Whole electrons as constraints: fluorine azide (FNNN) as the N2–N3 bond stretches, (8e, 8o)

The model geometry is planar Cs, with these bond lengths in Å: N1–F 1.35; N1–N2 1.24; N2–N3 1.13. Angles: N1–N2–N3 180°, F–N1–N2 113°. From there N2–N3 is set to r = 1.13, 2.3, 2.8 and 3.6 Å, the pieces moving rigidly. At each point H is the Coulomb Hamiltonian of 8 electrons in the 8 active orbitals of a ¹A″ CASSCF/cc-pVDZ solution, with 11 inner orbitals (9 a′, 2 a″) kept full. The orbitals are instead those of ¹A′ at 1.13, 2.3 and 2.8 Å. This finite model is defined by its integrals in double precision, and its lower bounds say nothing about the continuum.

The active orbitals are rotated to diagonalize their Löwdin population on one side of the bond, A (F, N1 and N2), assigned to A if that exceeds ½, and made natural within each side. At 3.6 Å, A has orbitals 1, 2, 3, 4 and 5 of these (Cs labels):
1 (a′): on N2; N2 2s 61%, N2 2p 36%
2 (a′): σ(N1–F); F 2p 57%, N1 2p 36%
3 (a′): on N2; N2 2p 86%
4 (a′): σ*(N1–F); N1 2p 48%, F 2p 28%
5 (a″): π*(N1–N2); N2 2p 45%, N1 2p 36%, non-valence 18%
6 (a′): N3 2p
7 (a″): N3 2pπ
8 (a′): N3 2p

E(r) is H's lowest singlet eigenvalue, in millihartree (mEh) from −262.780 hartree, and the stretching energy is E(3.6 Å) − E(1.13 Å). Do the density-matrix lower bounds share out fractions of an electron, and what does it buy to forbid that?

Energy bounds are rounded outwards (lower ones down, upper ones up). The gaps and percentages that follow come from the printed numbers.

⟨H⟩ is linear in the one- and two-electron density matrices (the moments), so its minimum under conditions that every state obeys is a lower bound, here certified in interval arithmetic. The minimizing moments are called the optimum. With annihilators a, occupations n = a†a and their total N, ⟨B†B⟩ ≥ 0 for any linear combination B of monomials aa (D), a†a† (Q) or a†a (G). For aaa (T1) or a†aa (T2), the three-electron terms cancel in ⟨B†B + BB†⟩ ≥ 0. The moments are spin-invariant, and obey the sum rules ⟨X(N − 8)⟩ = ⟨XS_z⟩ = 0 for X = 1 or a†a.

A count K, meaning a sum of occupations with integer coefficients, has integer eigenvalues, so ⟨(K − j)(K − j − 1)⟩ ≥ 0 for every whole j. This cut is linear in the moments. It says that if ⟨K⟩ has the fractional part f, then K's variance is at least f(1 − f), where G only asks for 0.

Full CI gives a numerically exact trial state Ψ, and a stretching energy of 248.603 mEh. Each lower bound below is followed by its gap to the trial energy, as a share of that. N_A counts the active electrons on A, and is listed by its mean and variance (rounded and uncertified).
r | E ≤ | N_A in Ψ | E ≥ by DQG | its N_A | E ≥ by DQG+T1+T2 | its N_A
1.13 Å | 0.279 | 4.848, 0.805 | −7.23 (3.0%) | 4.848, 0.775 | −0.571 (0.34%) | 4.848, 0.798
2.3 Å | 258.566 | 4.974, 0.040 | 249.38 (3.7%) | 4.973, 0.048 | 258.138 (0.17%) | 4.973, 0.041
2.8 Å | 251.062 | 4.997, 0.005 | 246.55 (1.8%) | 4.997, 0.007 | 250.975 (0.035%) | 4.997, 0.005
3.6 Å | 248.882 | 5.000, 0.000 | 245.53 (1.3%) | 5.000, 0.001 | 248.867 (0.0060%) | 5.000, 0.000
At 3.6 Å neither optimum clearly breaks the cut for N_A, but other counts can still be too sharp.

At 3.6 Å, Ψ has the leading weights |22100210⟩ 0.356, |22100012⟩ 0.356, |22100111⟩ 0.258, |20120210⟩ 0.0056 (digits are occupations), and the mean occupations 1.99, 1.96, 1.00, 0.04, 0.01, 1.00, 1.00, 1.00. The DQG optimum has 1.98, 1.96, 1.00, 0.04, 0.02, 1.00, 1.00, 1.00. Another singlet lies within 1 mEh of Ψ, so a difference in occupations need not be an error. A search over coefficients 0 and ±1 now adds, at first one at a time, cuts that are violated by over 0.001 (n with no arrow counts both spins). Each line describes the optimum under the cuts above it, only the first few are shown, and a sum marked ≈ was taken before rounding. From DQG, each line's cut is the best of up to six tried.

From DQG, where E ≥ 245.53:
K = n₁↑ + n₃↓ + n₅↑ − n₁↓ − n₅↓ has the mean 0.5013 and the variance 0.2412, below 0.5013×0.4987 = 0.2500 (in Ψ, 0.5006 and 0.2503). Imposing ⟨K(K − 1)⟩ ≥ 0 gives E ≥ 245.99, with 14% of the gap closed.
K = n₂↓ + n₃ + n₄↓ + n₇↓ − n₁↓ − n₅↑ has the mean 1.503 and the variance 0.237, below 0.503×0.497 = 0.250 (in Ψ, 1.501 and 0.254). Imposing ⟨(K − 1)(K − 2)⟩ ≥ 0 gains next to nothing.
K = n₁↑ + n₅↑ + n₆↑ + n₈ − n₃ has the mean 1.4959 and the variance 0.2404, below 0.4959×0.5041 = 0.2500 (in Ψ, 1.4981 and 0.2550). Imposing ⟨(K − 1)(K − 2)⟩ ≥ 0 gains next to nothing.
K = n₆ + n₇ + n₈ − n₃ − n₄↑ has the mean 1.9769 and the variance 0.0177, below 0.9769×0.0231 = 0.0226 (in Ψ, 1.9787 and 0.0237). Imposing ⟨(K − 1)(K − 2)⟩ ≥ 0 gives E ≥ 246.01, with 14% of the gap closed so far.

At 2.3 Å, the orbitals are 1 [σ(N1–F), a′], 2 [mixed, a′], 3 [on N2, a′], 4 [σ*(N1–F), a′], 5 [π*(N1–N2), a″], 6 [N3 2pπ, a″], 7 [N3 2p, a′] and 8 [N3 2p, a′], with the first 5 on A. Ψ has the leading weights |22100210⟩ 0.668, |22100012⟩ 0.259, |21100211⟩ 0.022, |12100211⟩ 0.0066, and the mean occupations 1.96, 1.95, 1.00, 0.04, 0.01, 1.46, 1.00, 0.57. The DQG optimum has 1.95, 1.93, 1.02, 0.04, 0.03, 1.43, 1.03, 0.57.

From DQG, where E ≥ 249.38:
K = n₅↑ + n₆↑ − n₅↓ has the mean 0.7125 and the variance 0.1999, below 0.7125×0.2875 = 0.2048 (in Ψ, 0.7283 and 0.1979). Imposing ⟨K(K − 1)⟩ ≥ 0 gives E ≥ 249.41, with 0.3% of the gap closed.
K = n₅↓ + n₇↓ − n₅↑ has the mean 0.5131 and the variance 0.2455, below 0.5131×0.4869 = 0.2498 (in Ψ, 0.4989 and 0.2530). Imposing ⟨K(K − 1)⟩ ≥ 0 gives E ≥ 249.47, with 1.0% of the gap closed so far.

The lower bounds after up to 68 such cuts each (at most 12 a round), with the share of each gap that the cut for N_A alone closes, and that all of them close (– if the search found none violated by over 0.001 at the start, or there was no gap):
r | DQG and cuts | N_A alone | all cuts | DQG+T1+T2 and cuts | N_A alone | all cuts
1.13 Å | −7.23 (3.0%) | – | – | −0.571 (0.34%) | – | –
2.3 Å | 249.55 (3.6%) | – | 1.9% | 258.138 (0.17%) | – | –
2.8 Å | 246.93 (1.7%) | – | 8.4% | 250.975 (0.035%) | – | –
3.6 Å | 246.24 (1.1%) | – | 21% | 248.867 (0.0060%) | – | –

At 3.6 Å, DQG with cuts (20 s, the whole search included) is still looser than DQG+T1+T2 without (8.2 s). In this orbital space the stretching energy is at least 245.53 − 0.279 = 245.251 mEh by DQG, and at least 248.867 − 0.279 = 248.588 by DQG+T1+T2.